Second-order bounds on the dipole moment μ_z of acenaphthylene

Acenaphthylene, C₁₂H₈, has the SMILES C1=Cc2cccc3cccc1c23, whose order numbers its heavy atoms. It is held planar, with these (y, z) in Å and their images under y → −y: C1 (−0.68, −2.38), C3 (1.16, −0.99), C4 (2.39, −0.36), C5 (2.43, 1.07), C6 (1.28, 1.84), C7 (0, 1.22), C12 (0, −0.18). Hydrogens lie on the outer bisectors, with C–H = 1.09 Å. Ĥ is the Coulomb Hamiltonian of 8 of its 12 valence π electrons (72 electrons in all are frozen) in 8 orbitals: π₃² π₄² π₅² π₆² of Hartree–Fock (RHF) in 6-31G, and the lowest 4 of the 6 virtual π combinations closest to the STO-3G space. Its rounded integrals define a finite-basis problem, not the continuum one. Energies are in Eh, with totals counted from E(RHF) = −458.908 Eh. The Fock levels are π₃ −0.443 (18% each on C1 and C2), π₄ −0.319 (22% on C7), π₅ −0.299 (17% each on C11 and C3), π₆ −0.298 (24% each on C1 and C2), π₇ 0.118 (14% each on C6 and C8), π₈ 0.215, π₉ 0.297 (20% each on C1 and C2) and π₁₀ 0.302 (16% each on C6 and C8). Percentages are uncertified weights of orbitals on atoms and, below, of vectors in excitations i → a of the RHF determinant (only the largest are listed).

ψ is the lowest of 900 ¹A₁ states (in C₂v), and A is the dipole moment μ_z, Σqz over all charges q, about the centre of nuclear charge (in D). Operators are projected on these states. Enclose ⟨A⟩ in ψ with a width quadratic in the error of the trial states φ: Ritz vectors in the Hartree–Fock determinant's Krylov spaces. A sharp floor under the second level may be used. Bounds are rounded outwards. Widths are taken from the printed bounds; other table entries, intermediate steps and diagnostics use unrounded values.

As exceptions, shares of the width and ratios quoted in the text come from the printed numbers. The bound s on the sine of φ's angle to ψ is rounded up.

The one-electron matrix of A has the rounded eigenvalues −7.06, −6.37, −5.6, −0.68, −0.41, 1.23, 8.2, 10.03, and the frozen electrons add −2.92. Filling the unrounded ones from either end with 4 pairs gives A₋ = −42.4 ≤ A ≤ A₊ = 35.2. The second ¹A₁ level (77% π₅ → π₇), rounded down, is β = 0.204. A verified Cholesky factorization of Ĥ − β plus a rank-one term proves that only ψ lies below it (this step needs the whole matrix, and is not timed below). Let E and a be the means in φ, r = (Ĥ − E)φ, σ = ‖r‖ and f = (A − a)φ. By Temple and Eckart, the sine of φ's angle to ψ is at most s = σ/√(σ² + (β − E)²).

For x ⊥ φ, subtracting [Ĥ, |x⟩⟨φ| − |φ⟩⟨x|] from A leaves ⟨A⟩ unchanged since ψ is an eigenstate (the hypervirial theorem). In φ, the mean becomes a′ = a − 2⟨r, x⟩ and the spread ρ = ‖f − Kx‖, where K is Ĥ − E projected off φ. Splitting ψ along and across φ then puts ⟨A⟩ between a′ ∓ 2sρ + s²(A∓ − a′ ∓ 2σ‖x‖), and solving Kx ≈ f removes the term linear in s.

Krylov 6 has E = −0.0621 and σ = 0.005729, so s = 0.005729/√(0.005729² + 0.2661²) ≈ 0.0216. It has a = 0.1268, ‖f‖ = 7.704 and ⟨r, f⟩ = 0.00341. On f, K has mean 0.41660 and root mean square 0.42739, so the best multiple is x = (0.41660/0.42739²) f = 2.28 f, with ρ = 7.704×√(1 − (0.41660/0.42739)²) ≈ 1.72. With x minimizing ρ among m vectors f, Kf, …:
m | ms | ρ | ‖x‖ | a′ | 2sρ | lower | upper
0 | – | 7.70 | 0 | 0.1268 | 0.332 | −0.23 | 0.48
1 | 2 | 1.72 | 17.6 | 0.1112 | 0.0740 | 0.01 | 0.21
2 | 6 | 0.990 | 18.7 | 0.1059 | 0.0426 | 0.04 | 0.17
4 | 10 | 0.354 | 19.6 | 0.1033 | 0.0152 | 0.068 | 0.135
8 | 15 | 0.0266 | 19.9 | 0.1026 | 0.00114 | 0.081 | 0.121
16 | 22 | 0.000149 | 19.9 | 0.1027 | 6.40×10⁻⁶ | 0.082 | 0.120

At m = 8 the bounds are 0.1026 − 0.00114 − 0.000463×(42.50 + 0.23) and 0.1026 + 0.00114 + 0.000463×(35.10 + 0.23). The two terms in ρ are then 5.7% of the width, against 94% at m = 0. The last x is 54% π₅ → π₇, 18% π₆ → π₁₀ and 17% π₄ → π₈, and its largest contributions to a′ − a are −0.023 (π₅ → π₇), 0.0064 (π₄ → π₈) and −0.0046 (π₆ → π₁₀).

Diagonalization gives 0.1026, from which these errors are counted. Each row uses the first m within 15% of its best width, and the last column divides its width by 0.202, the distance from RHF's 0.305 to the uncertified true 0.103 (A₋ or A₊ marks a bound no better than that):
φ | dimension | σ | s | error of a | of the last a′ | width at m = 0 | m used | lower | upper | relative width
RHF | 1 | 0.214 | 0.724 | 0.20 | 0.016 | 69 | 2 | −31 | 27 | 290
Krylov 2 | 2 | 0.0838 | 0.309 | 0.14 | 0.0017 | 18 | 4 | −4.7 | 4.2 | 44
Krylov 4 | 4 | 0.0218 | 0.0818 | 0.057 | 0.00057 | 3.1 | 8 | −0.20 | 0.35 | 2.7
Krylov 6 | 6 | 0.00573 | 0.0216 | 0.024 | 0.00010 | 0.71 | 8 | 0.081 | 0.121 | 0.20
Krylov 8 | 8 | 0.00140 | 0.00527 | 0.011 | 3.1×10⁻⁶ | 0.17 | 16 | 0.1014 | 0.1036 | 0.011

From Krylov 2 to Krylov 8, s falls 59-fold, the plain width 110-fold and the corrected one 4000-fold. The RHF value, 0.30537, is first excluded by Krylov 6, and Krylov 8 proves that correlation in this space lowers ⟨A⟩ by 0.2017 to 0.2040 D. ⟨A⟩ is positive, as Krylov 6 is the first to prove. Of the uncertified shift, −0.202, changes of occupation (chiefly π₄ −0.045, π₅ −0.060, π₆ −0.049, π₇ +0.073 and π₈ +0.042) supply −0.121. The other −0.081 is off-diagonal, A_pq times the density matrix, with its largest terms from π₅–π₇ (2×4.22×(−0.0112) ≈ −0.095), π₄–π₈ (2×3.36×0.00744 ≈ 0.050) and π₃–π₆ (2×6.46×0.00386 ≈ 0.050).